How much charge puts LiHe⁴⁺'s 2pπ level at −2?

An electron in ℝ³ has H = −½Δ − λ(3/r_A + 2/r_B) in atomic units, with A and B fixed 0.5 apart. 2pπ is the lowest level with axial angular momentum 1. We enclose the coupling λ at which its energy is −2.

Bounds are rounded outwards (lower ones down, upper ones up), and the denominator ⟨P·WP⟩ is rounded down. Gaps come from the printed bounds.

Put ξ = (r_A+r_B)/0.5, η = (r_B−r_A)/0.5 and ψ = (x+iy)e^(−0.5ξ)P(ξ,η), with AB along z. Times 2r_Ar_B, the equation becomes LP = λWP, with W = 2.5ξ + 0.5η ≥ 2 and
LP = −(ξ²−1)(P_ξξ − P_ξ) − 4ξ(P_ξ − 0.5P) − (1−η²)(P_ηη − 0.25P) + 4ηP_η.
L is symmetric for the weight [(ξ²−1)(1−η²)]e^(−ξ), under which ξ and η are independent, with ⟨ξ⟩ = 7/2, ⟨ξ²⟩ = 15, ⟨ξ³⟩ = 155/2, ⟨ξ⁴⟩ = 473, ⟨η²⟩ = 1/5, ⟨η⁴⟩ = 3/35, ⟨η⁶⟩ = 1/21 and ⟨η⁸⟩ = 1/33.

λ is the lowest eigenvalue of this problem, and Temple's bound needs a floor ρ under the second. The values of 1/λ are the eigenvalues of the attraction relative to −½Δ + 2. For one charge Z they are (1/2)Z times 1/2 (once), 1/3, 1/4, …, from hydrogen's levels at m = 1. By Weyl's inequality, the sum's second is at most A's second plus B's first. So 1/λ₂ ≤ (3/2)(1/3) + (1)(1/2), and ρ = 1 will do. Adding the two top ones already gives λ ≥ 4/5.

L acts as
L(1) = 0.25 + 2ξ − 0.25η²,
L(η) = 4.25η + 2ξη − 0.25η³,
L(ξ) = −1 − 3.75ξ + 3ξ² − 0.25ξη²,
L(η²) = −2 + 10.25η² + 2ξη² − 0.25η⁴,
so P = 100 + ξ + 10η + 3η² has LP = 18 + 196.25ξ + 42.5η + 3ξ² + 20ξη + 5.75η² + 5.75ξη² − 2.5η³ − 0.75η⁴ and WP = 250ξ + 50η + 2.5ξ² + 25.5ξη + 5η² + 7.5ξη² + 1.5η³.
Then ⟨P·LP⟩/⟨P·WP⟩ ≈ 79438.200/96680.071, the mean, is between 0.82166 and 0.821661, so λ ≤ 0.821661. The residual f = LP − 0.82WP is
18 − 8.75ξ + 1.5η + 0.95ξ² − 0.91ξη + 1.65η² − 0.4ξη² − 3.73η³ − 0.75η⁴.
Averaged over η, f² is about 333.85 − 322.58ξ + 112.85ξ² − 16.777ξ³ + 0.90250ξ⁴, and its exact coefficients give ⟨f²⟩ ≤ 24.2. The variance is at most ⟨f²/W⟩/⟨P·WP⟩, and W ≥ 2 puts that under 24.2/(2×96680.071) ≤ 0.000126. Temple's bound, mean − variance/(ρ − mean), is λ ≥ 0.82166 − 0.000126/(1 − 0.821661) ≥ 0.82095.

Goerisch's device recovers what W ≥ 2 wastes: for any polynomial w, ⟨f²/W⟩ ≤ 2⟨fw⟩ − ⟨Ww²⟩ + ⟨(f−Ww)²⟩/2. From 12.1 at w = 0, the best w of degrees (0,1) in ξ and η gives 10.5 (λ ≥ 0.821051), (1,2) gives 8.73 (λ ≥ 0.821153), (1,4) gives 8.67 (λ ≥ 0.821157), (2,6) gives 5.03 (λ ≥ 0.821368) and (4,8) gives 3.48 (λ ≥ 0.821458).

At w = 0, dropping any term but the 100 from 100 + ξ + 10η + 3η² leaves [0.811, 0.823] without 10η, [0.8195, 0.8219] without ξ and [0.8198, 0.8218] without 3η².

Lehmann's method maximizes Temple's bound over all P of given degrees in ξ and η, still with ρ = 1. The small w has the same degrees as P, and the large w, which the gap refers to, one more in ξ and two more in η. Each row raises whichever degree turns out to help more.
degrees | λ ≥ (small w) | λ ≥ (large w) | λ ≤ | gap/λ | time
(0,0) | 0.8089 | 0.8180 | 0.8229 | 0.60% | 2 ms
(0,1) | 0.8186 | 0.8204 | 0.8219 | 0.18% | 3 ms
(1,1) | 0.82007 | 0.82110 | 0.82170 | 0.073% | 6 ms
(1,2) | 0.82120 | 0.82140 | 0.82166 | 0.032% | 10 ms
(2,2) | 0.821499 | 0.821555 | 0.821632 | 0.0094% | 20 ms
(3,2) | 0.821580 | 0.821600 | 0.821629 | 0.0035% | 40 ms
(4,2) | 0.821606 | 0.821615 | 0.821628 | 0.0016% | 60 ms
(5,2) | 0.8216158 | 0.8216216 | 0.8216273 | 0.00069% | 80 ms

By scaling, charges 3 and 2 at the distance 0.5λ have the energy (−2)/λ². By the virial theorem, distance times energy falls as they part, so LiHe⁴⁺ at 0.5 has 2pπ below (−2)/0.821628 ≤ −2.434.